The 2sσ level of SH¹⁶⁺ at R = 0.4 bohr

An electron in ℝ³ has H = −½Δ − 16/r_A − 1/r_B in atomic units, with A and B fixed 0.4 apart. In ξ = (r_A+r_B)/0.4 and η = (r_B−r_A)/0.4, 2sσ has axial angular momentum m = 0, one node in ξ and no node in η. We enclose the 2sσ eigenvalue E.

Bounds are rounded outwards (lower ones down, upper ones up). Gaps and percentages come from the printed numbers, unless stated otherwise.

At R = 0 the level is the 2s state of charge 17, at −289/8. At large R, 2sσ becomes A's n = 2 parabolic state with n₁ = 1, n₂ = 0, at −32. The multipole series −32 − 1/R + 3/(16R²) − 3/(128R³) estimates −33.694, without proof.

With E = −(25/2)p², 2r_Ar_B(H−E) splits into
X = −∂(ξ²−1)∂ + p²(ξ²−1) − 6.8ξ on ξ > 1 and Y = −∂(1−η²)∂ + p²(1−η²) − 6η on |η| < 1.
Let α be X's second eigenvalue, and β Y's lowest. Both grow with p, and they cancel at the p of 2sσ. So any p and λ with α ≥ λ ≥ −β prove E ≥ −(25/2)p², and the reverse inequalities prove the reverse.

For a lower bound take p = 1.66 and λ = 2.15, and put ν = 6.8/2p = 170/83 and x = 3.32(ξ−1). Expand in Laguerre functions, f = e^(−x/2) Σ cₖLₖ(x). X is the diagonal 6.64(k+1/2) − ν(ν−1) − 6.8, plus D†D with D = x d/dx + x/2 − 87/83. D†D is a sum of squares that link neighbouring k. Dropping the squares that reach k ≥ 3 can only lower X − 2.15. It leaves a diagonal tail ≥ 12.1 and this form, exact in the proof and rounded here:
−7.777c₀² − 1.137c₁² + 5.503c₂² + (1.048c₀ + c₁)² + (0.04819c₁ + 2c₂)².
Gaussian elimination, here and below on the exact form, gives the pivots −6.68 (c₀), 0.0299 (c₁), 9.19 (c₂). Each negative one counts an eigenvalue under λ, and with one negative pivot, α ≥ 2.15.

On series Σ (2l+1)uₗPₗ(η) of Legendre polynomials, Y + 2.15 has the form Σ [(2l+1)(l²+l−3.85)uₗ² + 6(l+1)(uₗ−uₗ₊₁)² + 2.7556(l+1)(l+2)(uₗ−uₗ₊₂)²/(2l+3)]. Dropping the squares that reach l ≥ 4 leaves a tail ≥ 16.15 and this symmetric 4×4 band matrix:
l | diagonal | to l+1 | to l+2 | pivot
0 | 3.987 | −6 | −1.837 | 3.99
1 | 15.76 | −12 | −3.307 | 6.73
2 | 42.59 | −18 | – | 9.34
3 | 78.36 | – | – | 8.41
With no negative pivot, β ≥ −2.15 and E ≥ −(25/2)(1.66)² ≥ −34.5.

For an upper bound keep every square, but set the coefficients with k ≥ 3 or l ≥ 4 to zero, which can only raise α and β. At p = 1.635, λ = 1.97 and ν = 680/327, X − 1.97 gives
−7.745c₀² − 1.205c₁² + 5.335c₂² + (1.080c₀ + c₁)² + (0.07951c₁ + 2c₂)² + (−0.9205c₂)²,
with pivots −6.58 (c₀), −0.0214 (c₁), 11.4 (c₂), so α < 1.97. Y + 1.97 gives Σ [(2l+1)(l²+l−4.03)uₗ² + 6(l+1)(uₗ−uₗ₊₁)² + 2.673225(l+1)(l+2)(uₗ−uₗ₊₂)²/(2l+3)], which is about −3.2 at (u₀, u₁, u₂, u₃) = (14, 8, 3, 1). So β < −1.97 and E < −33.4.

Keeping N Laguerre and L Legendre terms, and tuning p, gives these bounds on E. The spreads are the distances between the two bounds on α, and on β, at the true p.
N | L | α spread | β spread | lower | upper | gap/(−E) | time
0 | 0 | – | – | −63.9 | none | – | 8 ms
3 | 2 | 0.0002 | 4 | −47.0 | −30.4 | 49% | 8 ms
3 | 4 | 0.0002 | 0.2 | −34.23 | −33.60 | 1.9% | 8 ms
3 | 6 | 0.0002 | 0.0005 | −33.6475 | −33.6447 | 0.0083% | 7 ms
4 | 8 | 1×10⁻⁵ | 3×10⁻⁷ | −33.645138 | −33.645091 | 0.00014% | 8 ms
5 | 8 | 1×10⁻⁶ | 3×10⁻⁷ | −33.6451117 | −33.6451063 | 1.6×10⁻⁵% | 9 ms
6 | 10 | 1×10⁻⁷ | 6×10⁻¹¹ | −33.64510815 | −33.64510768 | 1.4×10⁻⁶% | 10 ms
The first row, with no squares, solves 6p + 3.4/p − 11.56/p² = 12.8. With long cuts but one whole group of squares omitted, the bound is −43.0 without 6(1−η) (28% too low), −38.7 without p²(1−η²) (15% too low) and −38.3 without D†D (14% too low). The estimate −33.694 was 0.15% too low.

Uncertified, the eigenfunctions of X and Y for 2sσ have ⟨ξ⟩ = 1.819, ⟨ξ²⟩ = 3.832, ⟨η⟩ = 0.763 and ⟨η²⟩ = 0.634. So ⟨1/r_A⟩ = 5(1.819 + 0.763)/(3.832 − 0.634) = 4.04, ⟨1/r_B⟩ = 5(1.819 − 0.763)/(3.832 − 0.634) = 1.65. Their unrounded values give ⟨−½Δ⟩ = 32.6 and, by the virial theorem, dE/dR = 2.6.

Changing the number of ξ nodes from 1, cuts that reach a gap of 0.01% before rounding give:
level | ξ, η nodes | p | N | L | E
1sσ | 0, 0 | 3.2 | 2 | 8 | [−130.51, −130.50]
2sσ | 1, 0 | 1.6 | 3 | 6 | [−33.648, −33.644]
3sσ | 2, 0 | 1.1 | 4 | 6 | [−15.245, −15.243]
4sσ | 3, 0 | 0.83 | 7 | 5 | [−8.6756, −8.6747]
5sσ | 4, 0 | 0.67 | 11 | 5 | [−5.5939, −5.5935]
Written as −289/(2(n−δ)²), their midpoints have the quantum defects δ ≈ −0.052, −0.072, −0.079, −0.081 and −0.083.